Ground-state bootstrap of a chain of quartic oscillators

On the whole of ℝ⁴, with ħ = 1, H = ½(p_x² + p_y² + p_z² + p_w²) + V and
  V = (x² + y² + z² + w²) + 0.25(x⁴ + y⁴ + z⁴ + w⁴) + (xy + yz + zw).
Bound the ground energy E₀ on both sides.

Bounds, including derived ones, are rounded outwards (lower ones down, upper ones up). Widths and growth factors come from the printed numbers, and keep two significant digits.

Expanded, V = 0.25x⁴ + 0.25y⁴ + 0.25z⁴ + 0.25w⁴ + x² + xy + y² + yz + z² + zw + w². The ground state is invariant under (x, y, z, w) → (−x, −y, −z, −w) and (x, y, z, w) → (w, z, y, x). The partial derivatives of V are
  V_x = x³ + 2x + y
  V_y = y³ + x + 2y + z
  V_z = z³ + y + 2z + w
  V_w = w³ + z + 2w
Stationarity, ⟨[H, O]⟩ = 0, gives
  O = xp_x: ⟨p_x²⟩ = ⟨x⁴⟩ + 2⟨x²⟩ + ⟨xy⟩
  O = yp_y: ⟨p_y²⟩ = ⟨y⁴⟩ + ⟨xy⟩ + 2⟨y²⟩ + ⟨yz⟩
  O = xp_y − yp_x: −⟨x³y⟩ + ⟨xy³⟩ + ⟨x²⟩ + ⟨xz⟩ − ⟨y²⟩ = 0
  O = xp_z − zp_x: −⟨x³z⟩ + ⟨xz³⟩ + ⟨xy⟩ + ⟨xw⟩ − ⟨yz⟩ = 0
  O = yp_w − wp_y: −⟨y³w⟩ + ⟨yw³⟩ − ⟨xw⟩ + ⟨yz⟩ − ⟨zw⟩ = 0
  O = zp_w − wp_z: −⟨z³w⟩ + ⟨zw³⟩ − ⟨yw⟩ + ⟨z²⟩ − ⟨w²⟩ = 0
So E₀ = ⟨ε⟩, with ε = 0.75x⁴ + 0.75y⁴ + 0.75z⁴ + 0.75w⁴ + 2x² + 2xy + 2y² + 2yz + 2z² + 2zw + 2w².

Every state has ⟨O†O⟩ ≥ 0, and the ground state also has ⟨O†[H, O]⟩ ≥ 0, as O cannot lower its energy. For O = ∂_x + W, with a polynomial W, these are ⟨P⟩ ≥ 0 and ⟨N⟩ ≥ 0, where
  P = xV_x + W² − W_x, N = ½V_xx − 2WV_x + 0.5|∇W|², and likewise in the other variables.

From below:
  O = ∂_x + 1.5x + 0.34y − 0.04z + 0.01w: P₁ = x⁴ + 4.25x² + 2.02xy − 0.12xz + 0.03xw + 0.1156y² − 0.0272yz + 0.0068yw + 0.0016z² − 0.0008zw + 0.0001w² − 1.5
  O = ∂_y + 0.34x + 1.5y + 0.35z − 0.04w: P₂ = y⁴ + 0.1156x² + 2.02xy + 0.238xz − 0.0272xw + 4.25y² + 2.05yz − 0.12yw + 0.1225z² − 0.028zw + 0.0016w² − 1.5
  O = ∂_z − 0.04x + 0.35y + 1.5z + 0.34w: P₃ = z⁴ + 0.0016x² − 0.028xy − 0.12xz − 0.0272xw + 0.1225y² + 2.05yz + 0.238yw + 4.25z² + 2.02zw + 0.1156w² − 1.5
  O = ∂_w + 0.01x − 0.04y + 0.34z + 1.5w: P₄ = w⁴ + 0.0001x² − 0.0008xy + 0.0068xz + 0.03xw + 0.0016y² − 0.0272yz − 0.12yw + 0.1156z² + 2.02zw + 4.25w² − 1.5
  ε − 0.5P₁ − 0.5P₂ − 0.5P₃ − 0.5P₄ = 0.25x⁴ + 0.25y⁴ + 0.25z⁴ + 0.25w⁴ − 0.18365x² − 0.0056xy − 0.0024xz − 0.0028xw − 0.24485y² − 0.0228yz − 0.0024yw − 0.24485z² − 0.0056zw − 0.18365w² + 3
This is 2.79 plus a sum of squares, whose exact Gram matrix has size 11.
Hence E₀ ≥ 2.79.

From above:
  O = ∂_x + 1.8x: N₅ = −3.6x⁴ − 5.7x² − 3.6xy + 2.62
  O = ∂_y + 1.9y: N₆ = −3.8y⁴ − 3.8xy − 6.1y² − 3.8yz + 2.805
  O = ∂_z + 1.9z: N₇ = −3.8z⁴ − 3.8yz − 6.1z² − 3.8zw + 2.805
  O = ∂_w + 1.8w: N₈ = −3.6w⁴ − 3.6zw − 5.7w² + 2.62
  −ε − 0.29N₅ − 0.27N₆ − 0.27N₇ − 0.29N₈ = 0.294x⁴ + 0.276y⁴ + 0.276z⁴ + 0.294w⁴ − 0.347x² + 0.07xy − 0.353y² + 0.052yz − 0.353z² + 0.07zw − 0.347w² − 3.0343
This equals −3.6 + vᵀGv, where the positive pivots of G's Gaussian elimination show that it is a sum of squares:
  v = (w², zw, z², yz, y², xy, x², 1), G = [0.294, 0, −0.03, 0, 0, 0, 0, −0.1735; 0, 0.06, 0, 0, 0, 0, 0, 0.035; −0.03, 0, 0.276, 0, −0.02, 0, 0, −0.1765; 0, 0, 0, 0.04, 0, 0, 0, 0.026; 0, 0, −0.02, 0, 0.276, 0, −0.03, −0.1765; 0, 0, 0, 0, 0, 0.06, 0, 0.035; 0, 0, 0, 0, −0.03, 0, 0.294, −0.1735; −0.1735, 0.035, −0.1765, 0.026, −0.1765, 0.035, −0.1735, 0.5657], pivots ≈ 0.29, 0.060, 0.27, 0.040, 0.27, 0.060, 0.29, 0.0050
Hence E₀ ≤ 3.6.

Give weight 1 to x, y, z and w and weight 2 to each momentum. Both conditions, for all O up to a total weight, and stationarity, for products of two such O, form a semidefinite program in the moments. Its least and greatest ⟨H⟩ bound E₀, and its duals are checked exactly. The width between the bounds is relative to the zero-point energy, E₀ − min V ≈ 3.05.

constraints | free moments | lower | upper | width | seconds
⟨V⟩ with position moments only | 25 | −0.0001 | none | — | 0.03
weight 2, without ⟨O†[H, O]⟩ ≥ 0 | 23 | 2.82 | none | — | 0.04
weight 2 (19 operators) | 23 | 2.82 | 3.41 | 0.19 | 0.05
weight 3 (55 operators) | 79 | 3.04451 | 3.057 | 0.0041 | 0.5
weight 4 (140 operators) | 209 | 3.0451787 | 3.045235 | 1.8×10⁻⁵ | 13

Trial states give E₀ ≤ 3.131 (Hartree product) and E₀ ≤ 3.0451808 (15 oscillator states a variable). The bootstrap's upper bound passes the first at weight 3.

With constraints left out at weight 3, each bound's distance from the opposite end of the best interval, [3.0451787, 3.0451808], grows by the factor in brackets:

restriction | lower | upper
momenta appear in no product | 3.0421 (×4.6) | 3.27 (×19)
no O above weight 2 mixes variables | 3.0431 (×3.1) | 3.061 (×1.3)
no O above weight 2 mixes three variables | 3.04451 (×1.0) | 3.057 (×1.0)
⟨O†O⟩ only without momenta | 1.90 (×1700) | 3.30 (×22)
⟨O†[H, O]⟩ ≥ 0 only to weight 2, stationarity kept | 2.82 (×340) | 3.41 (×31)

The same constraints bound other means. The further columns are uncertified.

mean of | certified at weight 3 | a loose optimum at weight 2, without ⟨O†[H, O]⟩ ≥ 0 | Hartree product state
x² | [0.3078, 0.3115] | 0.3565 | 0.30
y² | [0.3221, 0.3274] | 0.39 | 0.30
xy | [−0.0617, −0.0583] | −0.092 | 0 within 10⁻⁴
yw | [0.0158, 0.0192] | 0.035 | 0 within 10⁻⁴
x⁴ | [0.2752, 0.2851] | 0.1271 | 0.25
p_x² | [0.8374, 0.8420] | 0.75 | 0.85

The loose optimum has ⟨x⁴⟩/⟨x²⟩² = 1.00, as if |x| took a single value, while the true ratio is in [2.83, 3.01]. O = −0.65x + y − z + 0.65w + 0.02x³ − 0.02x²y + 0.02zw² − 0.02w³ has zero mean, ⟨O[H, O]⟩ ≤ 1.3847 and ⟨O²⟩ ≥ 1.1964, so E₁ − E₀ ≤ 1.158 (diagonalization gives 1.132). The variance of x is at least 0.307, so the dipole sum rule makes its polarizability at least 4 × 0.307² ≥ 0.376.